Barta bounds for the 5dδ level of FeH²⁶⁺ at R = 0.8

An electron in ℝ³ has H = −½Δ − 26/r_A − 1/r_B in atomic units, with A and B fixed 0.8 apart. With ξ = (r_A+r_B)/0.8 and η = (r_B−r_A)/0.8, 5dδ is ρ²e^(2iφ)f(ξ)g(η), in cylindrical ρ and φ, where f has 2 nodes and g has no node. We enclose its energy E without any integral.

Bounds are rounded outwards (lower ones down, upper ones up). Gaps come from the printed bounds.

For E = −(25/8)p², 2r_Ar_B(H−E) acts on fg as the sum of
X = −(ξ²−1)∂² − 6ξ∂ + p²(ξ²−1) − 21.6ξ and Y = −(1−η²)∂² + 6η∂ + p²(1−η²) − 20η.
X's third eigenvalue α and Y's lowest β grow with p and cancel at 5dδ, so α + β ≥ 0 at some p proves E ≥ −(25/8)p². Barta's inequality, applied between the nodes, keeps them within the ranges of Xf/f and Yg/g for trial functions with the right numbers of nodes. These ratios have poles unless Xf and Yg vanish at the nodes.

From below, take p = 2.14, t = (ξ−1)/(ξ+1) in [0,1), and f = (ξ+1)^(2.05) e^(−2.14ξ)h(t). Then Xf/f has the term (4.28×5.05 − 21.6)ξ ≥ 0.014, and the rest is −14.924 − 8.3025t − [t(1−t)²h″ + (3 − 6.46t − 5.1t²)h′]/h. Put h = (t−0.236)(t−0.468)exp(∫v dt) with v ≈ −0.0224 + 0.0353t, which makes Xf vanish at 0.236 and 0.468. That makes the rest
4.2653 − 0.5974t + 0.5092t² − 0.0014t³ + 0.0041t⁴ − 0.0012t⁵,
whose turning and end values are 4.2653 at t = 0, 4.0901 at 0.59 and 4.1785 at 1. Adding the ξ term's 0.014, α ≥ 4.104.
Put g = exp(∫v dη) with v = 2.9 − 0.21η. Then Yg/g = 4.5796 − 20η − 4.5796η² − (1−η²)(8.2 − 1.218η + 0.0441η²) + 6η(2.9 − 0.21η)
= −3.6204 − 1.382η + 2.3163η² − 1.218η³ + 0.0441η⁴,
whose turning and end values are 1.3400 at η = −1, −3.8826 at 0.47, −3.8463 at 0.87 and −3.8600 at 1. So β ≥ −3.883, α + β ≥ 0.221, and E ≥ −(25/8)(2.14)² ≥ −14.32. Here and below, coefficients are shown rounded, but each step and value uses the exact ones.

From above, take p = 2.117, and f = (ξ+1)^(2.101) e^(−2.117ξ)h(t). Then Xf/f has the term (4.234×5.101 − 21.6)ξ ≤ −0.002366, and the rest is −15.1986 − 8.6162t − [t(1−t)²h″ + (3 − 6.266t − 5.202t²)h′]/h. Put h = (t−0.2409)(t−0.4735)exp(∫v dt) with v ≈ 0.0180 − 0.0004t, which makes Xf vanish at 0.2409 and 0.4735. That makes the rest
3.5366 + 0.0205t + 0.0157t² − 0.0004t³ + (2×10⁻⁵)t⁴ − (2×10⁻⁷)t⁵,
which runs from 3.5366 at t = 0 to 3.5724 at 1. Adding the ξ term's −0.002366, α ≤ 3.571.
Put g = exp(∫v dη) with v = 3.243 − 0.694η. Then Yg/g = 4.4817 − 20η − 4.4817η² − (1−η²)(9.8230 − 4.5013η + 0.4816η²) + 6η(3.243 − 0.694η)
= −5.3414 + 3.9593η + 0.6957η² − 4.5013η³ + 0.4816η⁴,
whose turning and end values are −3.6220 at η = −1, −6.5582 at −0.48, −3.6205 at 0.63 and −4.7060 at 1. So β ≤ −3.620, α + β ≤ −0.049, and E ≤ −(25/8)(2.117)² ≤ −14.00.

At p = 2.14, α's floor 4.104 becomes 1.92 with the node 0.236 at 0.226, −13.16 with the node 0.236 at 0.246, −20.09 with the node 0.468 at 0.458 and 1.68 with the node 0.468 at 0.478. At p = 2.14, β's floor −3.883 becomes −21.26 without the coefficient 2.9 and −4.28 without the coefficient −0.21. Without (ξ+1)^(2.05), Xf/f would fall like −8.76ξ and give no bound.

Tuning p, the nodes and the polynomials in the two exponents, of the listed degrees in t and η, gives these bounds on E. It starts from a fit to the finite-difference results below. The slack is how far the floors lie under α and β at the true p.
degrees | lower | upper | gap/(−E) | slack under α, β | time
2, 0 | −24.4 | −6.5 | 126% | 7×10⁻⁶, 16 | 0.1 s
2, 1 | −14.3 | −12.4 | 13% | 7×10⁻⁶, 0.2 | 60 ms
3, 2 | −14.18 | −14.04 | 0.99% | <10⁻⁶, 0.03 | 70 ms
3, 3 | −14.167 | −14.141 | 0.18% | <10⁻⁶, 0.004 | 80 ms
4, 4 | −14.1655 | −14.1624 | 0.022% | <10⁻⁶, 0.0009 | 90 ms
5, 6 | −14.16507 | −14.16494 | 0.00092% | <10⁻⁶, 5×10⁻⁵ | 0.1 s
6, 8 | −14.165053 | −14.165038 | 0.00011% | <10⁻⁶, 2×10⁻⁵ | 0.2 s

Finite differences, uncertified, give E ≈ −14.1650 and α = −β ≈ 3.876, with f vanishing at t ≈ 0.238 and 0.471. At degree 2, the best Yg/g touches its floor at 0.48 (weight 0.80) and 1.00 (weight 0.20), the weights being the Lagrange multipliers of the search for the highest floor. As a distribution these have ⟨η⟩ = 0.58 and ⟨η²⟩ = 0.38, against the true 0.58 and 0.38.